Casimir bounds for a Heisenberg magnet in a field on an infinite comb

Site i has spin sᵢ and spin vector Sᵢ (ħ = 1). H is the sum of h over all shifts of the site numbers by multiples of 2. Enclose the ground-state energy per cell, e₀, for
  (a) h = 4S₁·S₂ + S₁·S₃ − 4(S₁ᶻ + S₂ᶻ), with all spins 1
  (b) h = S₁·S₂ + 2S₁·S₃ − 6(S₁ᶻ + S₂ᶻ), with all spins 1
  (c) h = 2S₁·S₂ + 3S₁·S₃ − 15(S₁ᶻ + S₂ᶻ), with all spins 3/2
  (d) h = S₁·S₂ + S₁·S₃ − (5/2)(S₁ᶻ + S₂ᶻ), with spin 1/2 on site 1; 5/2 on site 2

Bounds are rounded outwards (lower ones down, upper ones up). Percentages come from the rounded numbers as printed.

(a) Giving each term its own lowest eigenvalue, e₀ ≥ −18. Larger blocks can do better, and the addition of angular momenta solves some of them. Translates of a term count as the same term.

If the spins of two groups of sites add up to p ≥ q, the scalar product of their spin vectors is at least −q(p + 1). Two groups of sites whose spins add up to p and q have, at total spin S, a scalar product of at least [S(S+1) − p(p+1) − q(q+1)]/2. When a block's field μ equals one of its allowed values of S, S(S+1)/2 − μS is least there. Allowing single bonds to take shares of the field, write h as the sum of the left sides in
  S₃·S₁ ≥ −1·2 = −2
  4[S₁·S₂ − (S₁ + S₂)ᶻ] ≥ 4[(2 − 2·2)/2 − 1] = −8
So e₀ ≥ −10.

Allowing stars (a site with some of its neighbours), write h as the sum of the left sides in
  3[S₁·S₂ − (S₁ + S₂)ᶻ] ≥ 3[(2 − 2·2)/2 − 1] = −6
  (1/2)[S₁·S₂ − 2(S₁ + S₂)ᶻ] ≥ (1/2)[(6 − 2·2)/2 − 4] = −3/2
  (1/2)S₃·(S₁ + S₄ + S₅) ≥ −(1/2)·1·4 = −2
The shared terms add up: 3 + 1/2 + 1/2 = 4 for S₁·S₂; −3 − (1/2)·2 = −4 for S₁ᶻ, S₂ᶻ; (1/2)·2 = 1 for S₁·S₃. So e₀ ≥ −19/2 = −9.5.

For an upper bound, take the state, repeated every two sites, with
  the singlet S₁·S₂ = −2
A bond between separate factors of the state gives ⟨Sᵢᶻ⟩⟨Sⱼᶻ⟩. This gives ⟨h⟩ = 4·(−2) = −8.

Hence −9.5 ≤ e₀ ≤ −8, a gap of 19% of the trial energy's depth below the spectrum's mean (at 0). A ring of 8 sites gives −8.672 (uncertified).

(b) Term by term, e₀ ≥ −18.

Allowing single bonds to take shares of the field, write h as the sum of the left sides in
  4(−S₂ᶻ) ≥ −4
  2[S₃·S₁ − (S₁ + S₃)ᶻ] ≥ 2[(2 − 2·2)/2 − 1] = −4
  S₁·S₂ − 2(S₁ + S₂)ᶻ ≥ (6 − 2·2)/2 − 4 = −3
Here −4 − 1·2 = −6 for S₂ᶻ; −2·2 − 1·2 = −6 for S₁ᶻ. So e₀ ≥ −11. Allowing stars gains nothing.

For an upper bound, take the state, repeated every four sites, with
  S₅ and S₃ coupled to spin 1 up, with scalar product −1 and ⟨S₃ᶻ⟩ = ⟨S₅ᶻ⟩ = 1/2
  S₂ᶻ = S₄ᶻ = 1
The moments follow from a rule: if spins p and q are coupled to total spin S with Sᶻ = S, the first has the mean z component [S(S+1) + p(p+1) − q(q+1)]/(2S + 2). Two cells give e₀ ≤ [1/2 + 2·(1/2)·(1/2) + 1/2 + 2·(−1) − 6·3]/2 = −37/4 = −9.25.

Hence −11 ≤ e₀ ≤ −9.25, a gap of 19% of the trial energy's depth below the spectrum's mean (at 0). A ring of 8 sites gives −10.070.

(c) Term by term, e₀ ≥ −255/4.

Allowing single bonds to take shares of the field, write h as the sum of the left sides in
  9(−S₂ᶻ) ≥ −27/2
  (3/2)[S₃·S₁ − (S₁ + S₃)ᶻ] ≥ (3/2)[(2 − 2·(15/4))/2 − 1] = −45/8
  (3/2)[S₃·S₁ − 2(S₁ + S₃)ᶻ] ≥ (3/2)[(6 − 2·(15/4))/2 − 4] = −57/8
  2[S₁·S₂ − 3(S₁ + S₂)ᶻ] ≥ 2[(12 − 2·(15/4))/2 − 9] = −27/2
Here −9 − 2·3 = −15 for S₂ᶻ; 3/2 + 3/2 = 3 for S₁·S₃; −(3/2)·2 − (3/2)·4 − 2·3 = −15 for S₁ᶻ. So e₀ ≥ −159/4 = −39.75. Allowing stars gains nothing.

For an upper bound, take the state, repeated every four sites, with
  S₅ and S₃ coupled to spin 2 up, with scalar product −3/4 and ⟨S₃ᶻ⟩ = ⟨S₅ᶻ⟩ = 1
  S₂ᶻ = S₄ᶻ = 3/2
Two cells give e₀ ≤ [2·(3/2) + 3 + 2·(3/2) + 3·(−3/4) − 15·5]/2 = −273/8 = −34.125.

Hence −39.75 ≤ e₀ ≤ −34.125, a gap of 16% of the trial energy's depth below the spectrum's mean (at 0). A ring of 6 sites gives −34.462.

(d) Term by term, e₀ ≥ −10.

Allowing single bonds to take shares of the field, write h as the sum of the left sides in
  S₃·S₁ ≥ −(1/2)·(3/2) = −3/4
  (1/6)S₁·S₂ ≥ −(1/6)·(1/2)·(7/2) = −7/24
  (5/6)[S₁·S₂ − 3(S₁ + S₂)ᶻ] ≥ (5/6)[(12 − 3/4 − 35/4)/2 − 9] = −155/24
Here 1/6 + 5/6 = 1 for S₁·S₂; −(5/6)·3 = −5/2 for S₁ᶻ, S₂ᶻ. So e₀ ≥ −15/2 = −7.5.

Allowing stars, write h as the sum of the left sides in
  (5/6)[S₁·S₂ − 3(S₁ + S₂)ᶻ] ≥ −155/24
  (1/3)S₃·(S₁ + S₅) ≥ −(1/3)·(1/2)·2 = −1/3
  (1/6)S₃·(S₁ + S₄ + S₅) ≥ −(1/6)·(1/2)·(9/2) = −3/8
Here 5/6 + 1/6 = 1 for S₁·S₂; −(5/6)·3 = −5/2 for S₁ᶻ, S₂ᶻ; (1/3)·2 + (1/6)·2 = 1 for S₁·S₃. So e₀ ≥ −43/6 ≥ −7.1667.

For an upper bound, take the state, repeated every four sites, with
  S₁ + S₄ (spin 3) and S₃ coupled to spin 5/2 up, with scalar product −2 and ⟨S₁ᶻ⟩ = 10/21, ⟨S₃ᶻ⟩ = −5/14, ⟨S₄ᶻ⟩ = 50/21
  S₂ᶻ = 5/2
In a group of sites at its largest spin p, Sᵢ acts as sᵢ/p times the group's spin, and an inner bond gives sᵢsⱼ. Two cells give e₀ ≤ [(10/21)·(5/2) − 1/3 − 5/3 + (−5/14)·(10/21) − (5/2)·5]/2 = −1321/196 ≤ −6.7397.

Hence −7.1667 ≤ e₀ ≤ −6.7397, a gap of 6.3% of the trial energy's depth below the spectrum's mean (at 0). A ring of 6 sites gives −6.807.